Moment hierarchy for the transverse-field Ising ferromagnet on a modulated honeycomb lattice, J = (−1, −0.5, −0.8, −1), h = 2

Spins 1/2 with Pauli matrices X, Y, Z sit on an infinite honeycomb lattice with a periodic pattern of couplings. Its 2D cell has four sites (A, B, C, D), and B(1,0) is B shifted by (1,0) cells. Each cell's six bonds form four symmetry classes:
class 1, J₁ = −1: A–B, A–B(1,0) (making chains)
class 2, J₂ = −0.5: A–C (making dimers)
class 3, J₃ = −0.8: C–D, C–D(1,0) (making chains)
class 4, J₄ = −1: B–D(0,1) (making dimers)
H = Σ J ZᵢZⱼ − h Σ Xᵢ counts each bond once, with h = 2. Bound the ground-state energy per site, e.

Bounds and proved ranges are rounded outwards (lower ends down, upper ends up). Gaps and percentages come from the printed numbers.

Let z₁, z₂, z₃, z₄ be the means of ⟨ZZ⟩ over each class and x(A), x(B), x(C), x(D) those of ⟨X⟩ over each letter's sites. Then e = −0.5 z₁ − 0.125 z₂ − 0.4 z₃ − 0.25 z₄ − 0.5 x(A) − 0.5 x(B) − 0.5 x(C) − 0.5 x(D). Squares give a first bound. Products are symmetrized, so that anticommuting strings cancel, and a string outside H is bounded by ±1.
Call A site 0 and B, B(1,0), C sites 1 to 3, with T₁ = Z₀Z₁+Z₀Z₂, T₂ = Z₀Z₃ and T₃ = X₀. For V = −1.19 + 0.27 T₁ + 0.1 T₂ + T₃,
  0 ≤ V² = 1.4161 − 0.6426 T₁ − 0.238 T₂ − 2.38 T₃ + 0.0729 T₁² + 0.054 T₁T₂ + 0.54 T₁T₃ + 0.01 T₂² + 0.2 T₂T₃ + T₃².
On average T₁ = 2z₁, T₂ = z₂, T₃ = x(A), T₁² ≤ 4, T₁T₂ ≤ 2, T₁T₃ = 0, T₂² = 1, T₂T₃ = 0 and T₃² = 1, so −1.2852 z₁ − 0.238 z₂ − 2.38 x(A) ≥ −2.8257.
Call B site 0 and A, A(−1,0), D(0,1) sites 1 to 3, with T₁ = Z₀Z₁+Z₀Z₂, T₂ = Z₀Z₃ and T₃ = X₀. For V = −1.19 + 0.23 T₁ + 0.18 T₂ + T₃,
  0 ≤ V² = 1.4161 − 0.5474 T₁ − 0.4284 T₂ − 2.38 T₃ + 0.0529 T₁² + 0.0828 T₁T₂ + 0.46 T₁T₃ + 0.0324 T₂² + 0.36 T₂T₃ + T₃².
On average T₁ = 2z₁, T₂ = z₄, T₃ = x(B), T₁² ≤ 4, T₁T₂ ≤ 2, T₁T₃ = 0, T₂² = 1, T₂T₃ = 0 and T₃² = 1, so −1.0948 z₁ − 0.4284 z₄ − 2.38 x(B) ≥ −2.8257.
Call C site 0 and A, D, D(1,0) sites 1 to 3, with T₁ = Z₀Z₁, T₂ = Z₀Z₂+Z₀Z₃ and T₃ = X₀. For V = −1.19 + 0.15 T₁ + 0.24 T₂ + T₃,
  0 ≤ V² = 1.4161 − 0.357 T₁ − 0.5712 T₂ − 2.38 T₃ + 0.0225 T₁² + 0.072 T₁T₂ + 0.3 T₁T₃ + 0.0576 T₂² + 0.48 T₂T₃ + T₃².
On average T₁ = z₂, T₂ = 2z₃, T₃ = x(C), T₁² = 1, T₁T₂ ≤ 2, T₁T₃ = 0, T₂² ≤ 4, T₂T₃ = 0 and T₃² = 1, so −0.357 z₂ − 1.1424 z₃ − 2.38 x(C) ≥ −2.813.
Call D site 0 and C, C(−1,0), B(0,−1) sites 1 to 3, with T₁ = Z₀Z₁+Z₀Z₂, T₂ = Z₀Z₃ and T₃ = X₀. For V = −1.19 + 0.15 T₁ + 0.33 T₂ + T₃,
  0 ≤ V² = 1.4161 − 0.357 T₁ − 0.7854 T₂ − 2.38 T₃ + 0.0225 T₁² + 0.099 T₁T₂ + 0.3 T₁T₃ + 0.1089 T₂² + 0.66 T₂T₃ + T₃².
On average T₁ = 2z₃, T₂ = z₄, T₃ = x(D), T₁² ≤ 4, T₁T₂ ≤ 2, T₁T₃ = 0, T₂² = 1, T₂T₃ = 0 and T₃² = 1, so −0.714 z₃ − 0.7854 z₄ − 2.38 x(D) ≥ −2.813.
Multiplying by 0.2101, 0.2101, 0.2101 and 0.2037 and adding gives e ≥ −2.35138 + R, with the remainder R = 0.00004 z₁ + 0.00001 z₂ − 0.01454 z₃ − 0.000008 z₄ + 0.00004 x(A) + 0.00004 x(B) + 0.00004 x(C) − 0.0152 x(D) (rounded away from zero). Since z₁ ≥ −1, z₂ ≥ −1, z₃ ≤ 1, z₄ ≤ 1, x(A) ≥ −1, x(B) ≥ −1, x(C) ≥ −1 and x(D) ≤ 1, R ≥ −0.02992. So e ≥ −2.3813.

Any state bounds e from above. These repeat a unit along the given cell vectors, perhaps with commuting or disjoint gates on top, so that interval arithmetic can evaluate them on the infinite lattice.
optimized unit | repeated by | e ≤
four unentangled spins | (1,0) (0,1) | −2.0641
four spins with 6 commuting gates exp(−iθSᶻSᶻ), one a bond, in local axes | (1,0) (0,1) | −2.1320
one 16-site cluster | (4,0) (0,1) | −2.1259
one 16-site cluster joined by four 4-site gates | (3,−1) (1,1) | −2.1451

The matrix ⟨P†Q⟩ over any list of operators is positive semidefinite in every state. A ground state averaged over symmetries keeps its energy, so entries can be equated under translations and 2 point operations, and many vanish or coincide by spin symmetries and time reversal. Optimizing over the remaining entries, or moments, is a semidefinite program, whose dual certificate is verified in interval arithmetic. Lists are centred on A, B, C and D, with 1 included, and reach is the sum of an operator's sites' distances from the centre, in bonds. For example, with A, B, C, B(1,0) as sites 0 to 3, the matrix's real part includes
P \ Q | Z₀ | Z₁ | Z₂ | Z₃ | iY₀
Z₀ | 1 | z₁ | z₂ | z₁ | x(A)
Z₁ | z₁ | 1 | ⟨Z₁Z₂⟩ | ⟨Z₁Z₃⟩ | 0
Z₂ | z₂ | ⟨Z₁Z₂⟩ | 1 | ⟨Z₁Z₂⟩ | 0
Z₃ | z₁ | ⟨Z₁Z₃⟩ | ⟨Z₁Z₂⟩ | 1 | 0
iY₀ | x(A) | 0 | 0 | 0 | 1

rung | operators added (how many at each centre) | moments | e ≥ | relative gap to −2.1451 | seconds
1 | X, Y, Z to reach 1 (12+12+12+12); H's own bond strings to reach 1 (3+3+3+3) | 52 | −2.2278 | 3.9% | <0.1
2 | X, Y, Z to reach 2 (30+30+30+30) | 154 | −2.1769 | 1.5% | <0.1
3 | other Pauli strings on bonds to reach 1 (24+24+24+24) | 334 | −2.1661 | 0.98% | 0.1
4 | products of spins two steps apart to reach 2 (81+81+81+81) | 1154 | −2.1633 | 0.85% | 0.8
5 | three-spin products to reach 2 (81+81+81+81) | 1154 | −2.1628 | 0.83% | 0.8
6 | X, Y, Z to reach 3 (57+57+57+57); H's own bond strings to reach 5 (21+21+21+21) | 4250 | −2.1544 | 0.43% | 20
Three-spin products live on connected triples.

Starting from rung 5's −2.1628, each group of operators is either dropped or extended by one shell, and the extensions' gains were used to choose rung 6:
operators | e ≥ if dropped | next reach (how many) | moments | e ≥ if extended
X, Y, Z | −2.1629 | 3 (57+57+57+57) | 3106 | −2.1545
H's own bond strings | −2.1628 | 3 (9+9+9+9) | 1470 | −2.1626
other Pauli strings on bonds | −2.1629 | not run | – | –
products of spins two steps apart | −2.1638 | not run | – | –
three-spin products | −2.1633 | not run | – | –
Dropping products of spins two steps apart costs most, 0.001 or 5.6% of that rung's gap. Of the extensions that were run, that of X, Y, Z gains most, 0.0083 or 47% of that rung's gap. Adding other Pauli strings on bonds gained 0.0108 at first, but only 0.0001 of that is lost by dropping them now.

Rung 6 raises the −2.3813 worked out above to −2.1544, with a separate certificate that isn't printed. So −2.1544 ≤ e ≤ −2.1451, which is 0.0810 to 0.0903 below the unentangled state's −2.0641. Quantum Monte Carlo on 960 sites at temperature 1/10 gives an uncertified −2.1492 ± 0.0005. Minimizing and maximizing a mean under rung 5 and e ≤ −2.1451 bounds it too.
symmetry-averaged mean | rung 6, uncertified | best trial state | proved range
z₁ | 0.321 | 0.264 | 0.176 to 0.525
z₂ | 0.202 | 0.120 | −0.007 to 0.444
z₃ | 0.263 | 0.211 | not run
z₄ | 0.319 | 0.276 | not run
x(A) | 0.890 | 0.923 | not run
x(B) | 0.865 | 0.898 | not run
x(C) | 0.920 | 0.947 | not run
x(D) | 0.893 | 0.920 | 0.749 to 0.966
ZZ on A–D (2 steps) | 0.139 | not run | −0.098 to 0.408
ZZ on A–A(1,0) (2 steps) | 0.181 | not run | −0.031 to 0.487
ZZ on A–C(1,0) (3 steps) | 0.123 | not run | −0.114 to 0.408
ZZ on A–C(0,1) (3 steps) | 0.134 | not run | not run
ZZ on A–A(0,1) (4 steps) | 0.132 | not run | not run

At other values of h, rung 5 and a state with commuting gates, its repeating unit and angles chosen afresh for each row, give these bounds, beside some of the rung's uncertified means:
h | e ≥ | e ≤ | relative gap | x(A) | x(B) | x(C) | x(D) | ZZ on A–D
0.5 | −1.3253 | −1.3250 | 0.023% | 0.20 | 0.17 | 0.24 | 0.20 | 0.96
1 | −1.4820 | −1.4775 | 0.30% | 0.43 | 0.38 | 0.49 | 0.42 | 0.82
1.5 | −1.7621 | −1.7404 | 1.2% | 0.69 | 0.64 | 0.75 | 0.69 | 0.51
2.5 | −2.6213 | −2.6081 | 0.51% | 0.94 | 0.93 | 0.96 | 0.94 | 0.08
3 | −3.0982 | −3.0913 | 0.22% | 0.96 | 0.95 | 0.97 | 0.96 | 0.05
4 | −4.0721 | −4.0694 | 0.066% | 0.98 | 0.98 | 0.99 | 0.98 | 0.02